Grand potential of free fermions on the close-packed triangular bilayer with two types of bond at T = 1/2

The infinite close-packed triangular bilayer has sites A and B in each cell (r₁,r₂). With a bare letter meaning cell 0, the bonds of type 1 are the translates of A–A(1,0), A–A(0,1), A–A(1,−1), A–B, A–B(−1,0) and A–B(0,−1); those of type 2 are the translates of B–B(1,0), B–B(0,1) and B–B(1,−1). Spinless fermions hop with the one-particle matrix h, whose elements are −2 on type 1 and −1 on type 2, with site energies −1 on A and 1 on B measured from the chemical potential. With Boltzmann's constant 1, bound W = −T ln 2 − Ω, where Ω is the grand potential per site.

Bounds are rounded outwards (lower ones down, upper ones up), and the gaps between them come from the printed numbers.

Over h's eigenvalues ε, Ω = ⟨ε⟩/2 − T⟨ln 2cosh(ε/2T)⟩. So W is the mean of g(x) = (1/2) ln cosh(√x) over the spectrum of x = h². As a sum of T ln(1 + x/ν²) over Matsubara frequencies ν, g has derivatives of alternating sign. The absolute entries of h map the site weights (3, 2) to (51, 32), at most 17 times as much, so x ≤ 289.

Summing the squares in a row of hᵏ gives the diagonal of h²ᵏ.
At A, h²: 9×2² + 1² = 37; h⁴: 37² + 6×16² + 6×12² + 6×8² + 6×6² + 6×4² = 4465; h⁶: 301² + 6×254² + 3×186² + 6×112² + 3×104² + 12×80² + 6×42² + 3×28² + 12×24² + 6×14² + 6×8² = 787405.
At B, h²: 3×2² + 7×1² = 19; h⁴: 19² + 6×12² + 6×6² + 6×4² + 6×2² + 6×1² = 1567; h⁶: 3×186² + 3×104² + 6×88² + 6×80² + 77² + 6×42² + 6×32² + 3×28² + 6×19² + 6×14² + 12×3² + 6×1² = 249565.

For k = 0, 1, …, the moments mₖ = ⟨xᵏ⟩ begin 1, 28, 3016, 518485, 103149904, 21877588333, 4821375115681. The means of (289 − x)xᵏ begin 261, 5076, 353139, 46692261, 7932733923, 1501247912556.

A Gauss, Radau or Lobatto rule replaces the spectrum by a few weighted nodes with the same moments up to order K, fixing none, one or both ends of x's range as nodes. The others are the roots of a polynomial that is orthogonal under the weight which vanishes at those ends. The rule integrates a Hermite interpolant of g, whose remainder has one sign, so rules with a node at 0 give lower bounds and the others upper bounds.
K = 1: Lobatto gives (261/289) g(0) + (28/289) g(289), so W ≥ 0.789.
   Gauss gives g(28), so W ≤ 2.300.
K = 2: Radau gives (279/377) g(0) + (98/377) g(754/7), so W ≥ 1.258.
   Radau gives 0.9683 g(564/29) + (248/7817) g(289) ≈ 1.800 + 0.259, so W ≤ 2.059.
K = 3: Lobatto gives 0.6507 g(0) + 0.3325 g(69.57) + 0.01684 g(289) ≈ 0 + 1.271 + 0.137, so W ≥ 1.408.
   Gauss, from the roots of 744x² − 144679x + 1807108, gives 0.91300 g(13.416) + 0.087001 g(181.04) ≈ 1.3559 + 0.5552, so W ≤ 1.912.
K = 4: Radau, from the roots of x² − 244.30315x + 7797.6183, gives 0.5095 g(0) + 0.4342834 g(37.75140) + 0.056185 g(206.55) ≈ 0 + 1.18366 + 0.38427, so W ≥ 1.567.
   Radau, from the roots of x² − 156.53x + 1691.2, gives 0.88621 g(11.675) + 0.10568 g(144.85) + 0.008114 g(289) ≈ 1.2074 + 0.5993 + 0.0662, so W ≤ 1.873.

Gaps are relative to the last row's midpoint, W ≈ 1.73, and some odd K are skipped.
K | W ≥ | W ≤ | gap/W
5 | 1.616 | 1.831 | 12%
6 | 1.663 | 1.813 | 8.7%
7 | 1.676 | 1.785 | 6.3%
8 | 1.691 | 1.773 | 4.7%
10 | 1.705 | 1.751 | 2.7%
12 | 1.715 | 1.742 | 1.6%
14 | 1.721 | 1.738 | 0.98%
16 | 1.7246 | 1.7341 | 0.55%
18 | 1.7261 | 1.7321 | 0.35%
20 | 1.7272 | 1.7309 | 0.21%
These rules and 20 exact moments took 0.2 s. The high-temperature series begins 7 − 377/3 + 103697/18 − 109596773/315 ≈ −342284, with growing terms. At K = 8, knowing only x ≤ 578 gives W ≤ 1.780, and having no ceiling W ≤ 1.785, which multiply the gap by 1.1 and 1.1.

Now reverse the hopping's sign on the A–A(1,−1) bonds.
At A, h²: 9×2² + 1² = 37; h⁴: 37² + 2×12² + 8×8² + 4×6² + 10×4² + 2×2² = 2481; h⁶: 4×174² + 2×122² + 2×94² + 90² + 2×48² + 45² + 2×42² + 2×40² + 4×32² + 28² + 15×24² + 8×16² + 4×14² + 2×12² + 6×8² + 4×6² + 2×2² = 207181.
At B, h²: 3×2² + 7×1² = 19; h⁴: 19² + 2×12² + 4×6² + 10×4² + 8×2² + 6×1² = 991; h⁶: 2×122² + 90² + 4×72² + 45² + 2×42² + 4×40² + 2×32² + 28² + 3×24² + 4×19² + 6×16² + 4×14² + 2×12² + 4×6² + 14×3² + 2×2² + 6×1² = 79453.
The moments become 1, 28, 1736, 143317, 13389392, 1338083373, …, first differing at m₂. With the same K for both models, it takes K = 5 to prove that this lowers Ω, by W ≥ 1.843 against the old bound, W ≤ 1.831.